Weighted clusters for the spin-1 Heisenberg model on a modulated square lattice, J = (1, 0.8, 0.3)

Spins 1 sit on an infinite square lattice with a periodic pattern of couplings. Its 2D cell has four sites (A1, A2, B1, B2), and A2(1,0) is A2 shifted by (1,0) cells. Each cell's eight bonds form three symmetry classes:
class 1, J₁ = 1: A1–A2, A1–A2(1,0) (making chains)
class 2, J₂ = 0.8: A1–B1, A1–B1(1,0), A2–B2(0,1), A2–B2(1,1) (making chains)
class 3, J₃ = 0.3: B1–B2, B1–B2(1,0) (making chains)
H = Σ J Sᵢ·Sⱼ counts each bond once, with ħ = 1. Bound the ground-state energy per site, e.

Bounds are rounded outwards (lower ones down, upper ones up). Gaps and percentages come from the printed numbers.

Let c₁, c₂, c₃ be the means of ⟨S·S⟩ over each class. Then e = 0.5 c₁ + 0.8 c₂ + 0.15 c₃. Adding angular momenta shows 2c₂ + c₃ ≥ −4 on a three-arm star (B1, A1, B2, A1(−1,0)) and 2c₁ + 2c₂ ≥ −5 on a four-arm star (A1, A2, B1, A2(1,0), B1(1,0)). Multiplying by 0.15 and 0.25 and summing gives e ≥ −1.8500.

Any state bounds e from above. These repeat a unit along the given cell vectors, perhaps with commuting or disjoint gates on top, so that interval arithmetic can evaluate them on the infinite lattice.
optimized unit | repeated by | e ≤
four unentangled spins | (1,0) (0,1) | −1.45 + 10⁻⁶
four spins with 8 commuting gates exp(−iθSᶻSᶻ), one a bond, in local axes | (1,0) (0,1) | −1.6525
two 10-site clusters | (5,0) (0,1) | −1.6289
two 10-site clusters joined by five 3-site gates | (5,0) (0,1) | −1.6815

For Anderson's cluster bound, spread one cell's total couplings, 2 for c₁, 3.2 for c₂ and 0.6 for c₃, over the matching terms in a cluster, to make an operator W. Averaged over its symmetry copies, ⟨W⟩ = 4e in the ground state, so e ≥ λ/4 for its lowest eigenvalue λ. The weights can be tuned, and other terms added with weights that cancel over equivalent places, since neither changes that average. These are five of 30 clusters tried with tuned weights, each the best trade-off of bound and simplicity in its size range, except IV, picked as a weaker contrast:
I, a class-2 bond with three of its six neighbours: A1, B1, B1(1,0), B2(1,0), A2
II, A1 with its four neighbours and one further site: A1, B1, B1(1,0), B2(1,0), A2, A2(1,0)
III, A1 with its four neighbours and three further sites: A1, B1, B1(1,0), B2(1,0), A2, A2(1,0), A2(0,−1), A2(1,−1)
IV, a square with two of its eight neighbours and two further sites: A1, A2, A1(−1,0), B1, B1(1,0), B1(−1,0), B2(−1,0), B2(2,0)
V, a square with six of its eight neighbours: A1, B1, B2(1,0), B1(1,0), A1(1,0), A1(−1,0), A2, A2(1,0), A2(0,−1), A2(1,−1)

The table has certified lower bounds on e, with the number of free weights in brackets. The gap is from a row's best bound to the best trial state's energy, relative to that energy's magnitude, 1.6815.
cluster | sites | bonds by class | equal weights | tuned weights | added pair terms | added four-site terms | gap | seconds
I | 5 | 1+2+2 | −1.9458 | −1.9458 (2) | −1.9458 (4) | −1.9458 (5) | 16% | <0.1
II | 6 | 2+2+2 | −1.8358 | none free | none free | none free | 9.2% | <0.1
III | 8 | 2+4+2 | −1.8366 | −1.8017 (1) | −1.7917 (6) | none free | 6.6% | 0.6
IV | 8 | 2+4+2 | −1.9365 | −1.9342 (1) | −1.9341 (2) | none free | 15% | 0.4
V | 10 | 4+6+2 | −1.8777 | −1.7944 (3) | −1.7851 (16) | not run | 6.2% | 24
On V, tuned weights close 42% of the gap from −1.8777 and added pair terms 4.7%. The 6 sites of II beat the 8 of IV by 0.0983.

Number the sites of III from 1 to 8. Each row's terms share its weight evenly.
for | terms | equal weight | mean in a ground state of that W | tuned weight
c₁ | 1–5, 1–6 | 2 | −1.308 | 2
c₂ | 1–2, 1–3 | 1.6 | −1.178 | 2.6
c₂ | 4–7, 4–8 | 1.6 | −1.433 | 0.6
c₃ | 2–4, 3–4 | 0.6 | −0.921 | 0.6
Equal weights let c₂ be −1.433 on 4–7 but −1.178 on the equivalent 1–2. Tuning gives these two terms the weights 0.30 and 1.3, and both means become −1.293 in a mixture of the tuned W's lowest states. For total Sᶻ = 2, 3, 4, 5, 6, W's lowest levels are −7.2066, −7.2066, −7.2066, −6.0650, −4.6290, and no other sector goes below the least of them. With these rounded weights, interval Cholesky factorization proves W ≥ −7.2067, so e ≥ −1.8017.

That optimum still tells apart operators that the lattice makes equivalent. Added terms equalize the set below, the best of up to four tried, using one of the five further free weights.
added terms | mean beforehand | weight
S·S on 1–4 | 0.840 | −0.49
S·S on 2–7, 3–8 | 0.930 | 0.49
The four earlier weights are now 2, 2.27, 0.93, 0.6. With this rounding, W ≥ −7.1703, so e ≥ −1.7926, a gain of 0.0091. The table's −1.7917 comes from a separate certificate, with all six free weights tuned to seven decimals.

The best lower bound is the table's entry for V with added pair terms, whose certificate isn't printed. So −1.7851 ≤ e ≤ −1.6815, which is 0.2315 to 0.3351 below the unentangled state's −1.45. Quantum Monte Carlo on 880 sites at temperature 1/20 gives an uncertified −1.7022 ± 0.0004, 80% of the way from the lower bound to the upper.
uncertified mean | optimum of cluster V | best trial state | difference × coefficient in e
c₁ | −1.2081 | −1.1629 | 0.0226
c₂ | −1.2645 | −1.2087 | 0.0446
c₃ | −1.1294 | −0.8874 | 0.0363
The last column adds up to 0.1035, which differs from cluster V's gap of 0.1036 owing to rounding.

Retuning cluster III, without added terms, at other values of J₃ gives these bounds, beside its uncertified means:
J₃ | e ≥ | c₁ | c₂ | c₃
−0.3 | −1.7784 | −1.15 | −1.33 | 0.93
−0.1 | −1.6867 | −1.14 | −1.34 | 0.91
0.1 | −1.6921 | −1.15 | −1.33 | −1.04
0.5 | −1.9187 | −1.23 | −1.26 | −1.20
0.7 | −2.0407 | −1.26 | −1.22 | −1.24
1.1 | −2.2953 | −1.30 | −1.16 | −1.30
Used as a trial state at another J₃, the original ground state has energy e + (0.5 c₃)(J₃ − 0.3), which can't be below that row's bound. Since e ≤ −1.6815, J₃ = 1.1 gives c₃ ≥ (−2.2953 + 1.6815)/0.4 ≥ −1.535 and J₃ = −0.1 gives c₃ ≤ (−1.6867 + 1.6815)/(−0.2) ≤ 0.026.